Lower bounds from smaller clusters, for t d π⁻ μ⁻ μ⁻

Five point charges move in continuous three-dimensional space, with H = Σ pᵢ²/2mᵢ + Σᵢ<ⱼ qᵢqⱼ/rᵢⱼ and ħ = 1. Particles 1 to 5 are t, d, π⁻, μ⁻, μ⁻, with charges +1, +1, −1, −1, −1 and masses 26.58, 17.75, 1.321, 1, 1 in muon masses, so that energies are in muonic hartree. Only Coulomb forces act, and nothing decays. E is the bottom of the spectrum, at zero total momentum, with identical particles symmetric in space. Labels such as 13 name groups of particles. Bound E by splitting H.

Bounds are rounded outwards (lower ones down, upper ones up), with each ν in the sums over pairs rounded down. Gaps, and percentages of them, come from the printed numbers.

If H is split into pieces, E is at least the sum of their ground energies. An attraction −g/r with kinetic energy νk²/2, where the momentum k is conjugate to the separation, has the ground energy −g²/(2ν). An isolated pair has ν = 1/mᵢ + 1/mⱼ:
attracting pairs | g | ν | energy alone
13 | 1 | 1/26.58 + 1/1.321 | −0.6292
14, 15 | 1 | 1/26.58 + 1 | −0.4819
23 | 1 | 1/17.75 + 1/1.321 | −0.6147
24, 25 | 1 | 1/17.75 + 1 | −0.4733

Drop the repulsions (12, 34, 35, 45) and divide each particle's kinetic energy equally among its attractions. Rounded down, the pairs get ν₁₃ = 0.3910; ν₁₄ = ν₁₅ = 0.5125; ν₂₃ = 0.3972; ν₂₄ = ν₂₅ = 0.5187, so E ≥ −½[1/0.3910 + 2 × 1/0.5125 + 1/0.3972 + 2 × 1/0.5187] ≥ −6.4168. Better, particle 1 gives all to 13; 2 gives all to 23; 3 gives 0.51 to 13 and 0.49 to 23; 4 gives 0.5 to 14 and 0.5 to 24; 5 gives 0.5 to 15 and 0.5 to 25. Then ν₁₃ = 0.4236; ν₁₄ = ν₁₅ = ν₂₄ = ν₂₅ = 0.5; ν₂₃ = 0.4272, and E ≥ −½[1/0.4236 + 4 × 1/0.5 + 1/0.4272] ≥ −6.3508.

At zero total momentum p₁ can be eliminated, and any combination Σcₙpₙ with cⱼ − cᵢ = 1 (and c₁ = 0) is conjugate to the separation of i and j. A semidefinite program picks
k₁₃ = 0.204p₂ + p₃ + 0.111p₄ + 0.111p₅, ν₁₃ = 0.484
k₁₄ = 0.138p₂ + 0.075p₃ + p₄ + 0.076p₅, ν₁₄ = 0.59
k₁₅ = 0.138p₂ + 0.075p₃ + 0.076p₄ + p₅, ν₁₅ = 0.59
k₂₃ = −0.222p₂ + 0.778p₃ − 0.091p₄ − 0.091p₅, ν₂₃ = 0.49
k₂₄ = −0.151p₂ − 0.062p₃ + 0.849p₄ − 0.061p₅, ν₂₄ = 0.594
k₂₅ = −0.151p₂ − 0.062p₃ − 0.061p₄ + 0.849p₅, ν₂₅ = 0.594
To three decimals, Σνk² is 0.094p₂² + 0.792p₃² + 1.034p₄² + 1.034p₅² + 0.075p₂·p₃ + 0.076p₂·p₄ + 0.076p₂·p₅ + 0.075p₃·p₄ + 0.075p₃·p₅ + 0.076p₄·p₅, and twice the kinetic energy is 0.094p₂² + 0.795p₃² + 1.038p₄² + 1.038p₅² + 0.075p₂·p₃ + 0.075p₂·p₄ + 0.075p₂·p₅ + 0.075p₃·p₄ + 0.075p₃·p₅ + 0.075p₄·p₅. Unrounded, the latter minus the former is positive semidefinite. So E ≥ −½[1/0.484 + 2 × 1/0.59 + 1/0.49 + 2 × 1/0.594] ≥ −5.4319.

A triple can also keep part of a repulsion. Each takes a positive part of the kinetic form, which fixes its three ν (rounded here, with their shares of the isolated values; the rest of each is spent in triples that lack that pair). Its energy is at least inf (hφ)/φ for its Hamiltonian h and any φ > 0 (Barta). Here log φ is a polynomial of 255 terms in compactified distances, and Bernstein expansions verify the infimum. With optimized shares:
134 (and likewise 135): potential −0.285/r₁₃ − 0.35/r₁₄ + 0.5/r₃₄, with ν₁₃ = 0.1531 (19%), ν₁₄ = 0.2309 (22%), ν₃₄ = 0.1805 (10%). Its pair 13 alone would have −0.2653, and the triple is above −0.26604.
145: potential −0.46/r₁₄ − 0.46/r₁₅ + 0.5/r₄₅, with ν₁₄ = 0.2961 (29%), ν₁₅ = 0.2961 (29%), ν₄₅ = 0.3384 (17%). Its pair 14 alone would have −0.3573, and the triple is above −0.36123.
234 (and likewise 235): potential −0.285/r₂₃ − 0.34/r₂₄ + 0.5/r₃₄, with ν₂₃ = 0.1554 (19%), ν₂₄ = 0.2212 (21%), ν₃₄ = 0.0901 (5.1%). Its pair 23 alone would have −0.2613, and the triple is above −0.26192.
245: potential −0.46/r₂₄ − 0.46/r₂₅ + 0.5/r₄₅, with ν₂₄ = 0.2961 (28%), ν₂₅ = 0.2961 (28%), ν₄₅ = 0.3618 (18%). Its pair 24 alone would have −0.3573, and the triple is above −0.36095.
123: potential −0.43/r₁₃ − 0.43/r₂₃ + 0.53/r₁₂, with ν₁₃ = 0.3193 (40%), ν₂₃ = 0.3193 (39%), ν₁₂ < 0.0001. Its pair 23 alone would have −0.2895, and the triple is above −0.29150.
124 (and likewise 125): potential −0.19/r₁₄ − 0.2/r₂₄ + 0.235/r₁₂, with ν₁₄ = 0.1651 (16%), ν₂₄ = 0.1788 (17%), ν₁₂ = 0.0003 (0.32%). Its pair 24 alone would have −0.1119, and the triple is above −0.11392.
So E ≥ −2 × 0.26604 − 0.36123 − 2 × 0.26192 − 0.36095 − 0.29150 − 2 × 0.11392 ≥ −2.2975.

From above, 300 correlated Gaussians give E ≤ −1.2655, in ball arithmetic. Relative to that energy:
pieces | E ≥ | gap | seconds
pairs, equal shares | −6.4168 | 407% | –
pairs, tuned shares | −6.3508 | 402% | –
pairs, mixed momenta | −5.4319 | 329% | 0.06
triples | −2.2975 | 82% | 140
Thus −2.2975 ≤ E ≤ −1.2655, from the row for triples. Triples close 75% of the gap that pairs leave.

The rest is uncertified. The triples' own trial energies add up to −2.2815, so up to about 1.6% of their gap comes from bounding them, and the rest from the splitting. With the repulsions dropped, the best triples would give about −5.19. In the Gaussian state the repulsion is 0.664 (12), 0.928 (34, 35) and 0.375 (45), or 47% of the pairs' gap of 4.1664. Each triple's mean in that state exceeds its bound. The last column is the loss, relative to |E|, of the best splitting without that triple and its copies.
triple | mean | excess, over all copies | loss without it
134 (×2) | −0.11547 | 0.30114 | 18%
145 | −0.24986 | 0.11137 | 4.4%
234 (×2) | −0.10733 | 0.30918 | 17%
245 | −0.24795 | 0.11300 | 4.4%
123 | −0.23144 | 0.06006 | 12%
124 (×2) | −0.04536 | 0.13712 | 23%

The relaxations' optimal ⟨1/r⟩, beside the Gaussian state's:
pairs | coupling | pairs' optimum | triples' optimum | Gaussians
12 | +1 | dropped | 0.36 | 0.664
13 | −1 | 2.07 | 0.89 | 0.957
14, 15 | −1 | 1.69 | 0.79 | 0.655
23 | −1 | 2.04 | 0.89 | 0.930
24, 25 | −1 | 1.68 | 0.79 | 0.652
34, 35 | +1 | dropped | under 0.005 | 0.464
45 | +1 | dropped | 0.022 | 0.375